Exact dimer ground states of a spin-(1, 1, ½, ½) chain with two dimers per cell

Each cell n ∈ ℤ has spins aₙ, bₙ, cₙ and dₙ of lengths 1, 1, ½ and ½ (ħ = 1), in that order. With Tₙ = aₙ + bₙ and Uₙ = cₙ + dₙ,

H = D + λV, D = Σₙ [0.5 Tₙ² + Uₙ²], V = Σₙ [cₙ·Tₙ + bₙ·Uₙ + aₙ₊₁·Uₙ].

Singlets on these dimers have energy 0. Bracket the range −λ₋ ≤ λ ≤ λ₊ in which no state is lower.

Bounds are rounded outwards (lower ones down, upper ones up). Percentages come from the printed bounds.

If C is a spin, or a sum of spins, outside a dimer of total spin T, and has length at most ℓ, then −r T²/2 ≤ C·T ≤ ℓ T²/2, with r = 1 for ℓ = ½ and ℓ + 1 otherwise, the triplet being the worst case. H ≥ 0 as long as each dimer's term in D pays for its terms in λV.

For λ > 0, the terms of V, grouped by dimer, obey cₙ·Tₙ ≥ −Tₙ²/2 and (bₙ + aₙ₊₁)·Uₙ ≥ −3 Uₙ²/2, so λ₊ ≥ 2/3. H is also the sum of the translates of

0.375 T₁² + 0.125 T₂² + U₁² + λ[c₁·T₁ + b₁·U₁ + a₂·U₁],

which on a₁…b₂ first turns negative at |λ| = 0.7919 for total spin 0, 0.7591 for 1, 0.9042 for 2 and 1.1179 for 3 (and no sooner for any other), so λ₊ ≥ 0.759.

Any state with ⟨λV⟩ < 0 wins once |λ| > ⟨D⟩/|⟨V⟩|. Trial states that gained little or nothing are left out. As a product state that repeats every two cells, couple b₁ with c₁ to total spin ½, pointing down, so that ⟨b₁·c₁⟩ = −1, ⟨bᶻ₁⟩ = −2/3 and ⟨cᶻ₁⟩ = 1/6; likewise a₂ with d₁, pointing down; likewise b₂ with c₂, pointing up; likewise a₃ with d₂, pointing up. Per cell this has ⟨D⟩ = 28/9 and ⟨V⟩ = −28/9, so λ₊ ≤ 1. The best state of a finite run, with singlets elsewhere, gives λ₊ ≤ 0.9140 on a₁…b₂ (total spin 1) and 0.8815 on a₁…d₂ (1). Matrix-product states of bond dimension χ give λ₊ ≤ 2.6043/3.2288 ≤ 0.8066 (χ = 4), 2.4045/3.0718 ≤ 0.7828 (χ = 8) and 2.3463/3.0007 ≤ 0.782 (χ = 16). The shares printed above for a₁…b₂ are rounded, so its optimized bound below is higher. Sharing each term among its copies in a cluster, equally or optimally, gives these lower bounds on λ₊:

best cluster tried of each length | equal shares | optimized | short of 0.782 by | time
a₁…a₂ | 0.720 | 0.720 | 7.9% | 0.03 s
a₁…b₂ | 0.722 | 0.760 | 2.8% | 0.05 s
a₁…c₂ | 0.767 | 0.767 | 1.9% | 0.08 s
a₁…d₂ | 0.640 | 0.767 | 1.9% | 0.2 s
a₁…a₃ | 0.720 | 0.7751 | 0.88% | 2 s
b₁…c₃ | 0.760 | 0.7768 | 0.66% | 9 s

So 0.7768 ≤ λ₊ ≤ 0.782. The lower bound comes from the row b₁…c₃, and the upper from the state with χ = 16, by separate certificates that are not printed.

For λ < 0, the terms of −V, grouped by dimer, obey −cₙ·Tₙ ≥ −(1/2) Tₙ²/2 and −(bₙ + aₙ₊₁)·Uₙ ≥ −2 Uₙ²/2, so λ₋ ≥ 1. H is also the sum of the translates of

0.5 T₂² + 0.375 U₁² + 0.625 U₂² + λ[c₂·T₂ + b₂·U₂ + 0.7 a₂·U₁ + 0.3 a₃·U₂],

which on c₁…a₃ first turns negative at |λ| = 1.3664 for total spin 0, 1.2313 for 1, 1.2271 for 2 and 1.3117 for 3 (and no sooner for any other), so λ₋ ≥ 1.227.

As a product state that repeats every two cells, point a₁, b₂, c₂, d₂ up and b₁, c₁, d₁, a₂ down. Per cell this has ⟨D⟩ = 3 and ⟨V⟩ = 2, so λ₋ ≤ 3/2. Finite runs give λ₋ ≤ 1.3932 on a₁…b₂ (total spin 1) and 1.3479 on a₁…d₂ (1). Matrix-product states give λ₋ ≤ 2.5431/1.9596 ≤ 1.2978 (χ = 4), 2.1746/1.7099 ≤ 1.2718 (χ = 8), 1.8845/1.4953 ≤ 1.2603 (χ = 16) and 1.9088/1.5170 ≤ 1.2583 (χ = 32). The shares printed above for c₁…a₃ are rounded, so its optimized bound below is higher. Clusters give these lower bounds on λ₋:

best cluster tried of each length | equal shares | optimized | short of 1.2583 by | time
a₁…a₂ | 1.188 | 1.188 | 5.6% | 0.03 s
c₁…d₂ | 1.173 | 1.2139 | 3.5% | 0.04 s
c₁…a₃ | 0.917 | 1.230 | 2.2% | 0.07 s
b₁…a₃ | 1.191 | 1.237 | 1.7% | 0.2 s
a₁…a₃ | 1.188 | 1.241 | 1.4% | 1 s
d₁…a₄ | 1.188 | 1.241 | 1.4% | 8 s

So 1.241 ≤ λ₋ ≤ 1.2583. The lower bound comes from the row a₁…a₃, and the upper from the state with χ = 32, by separate certificates that are not printed.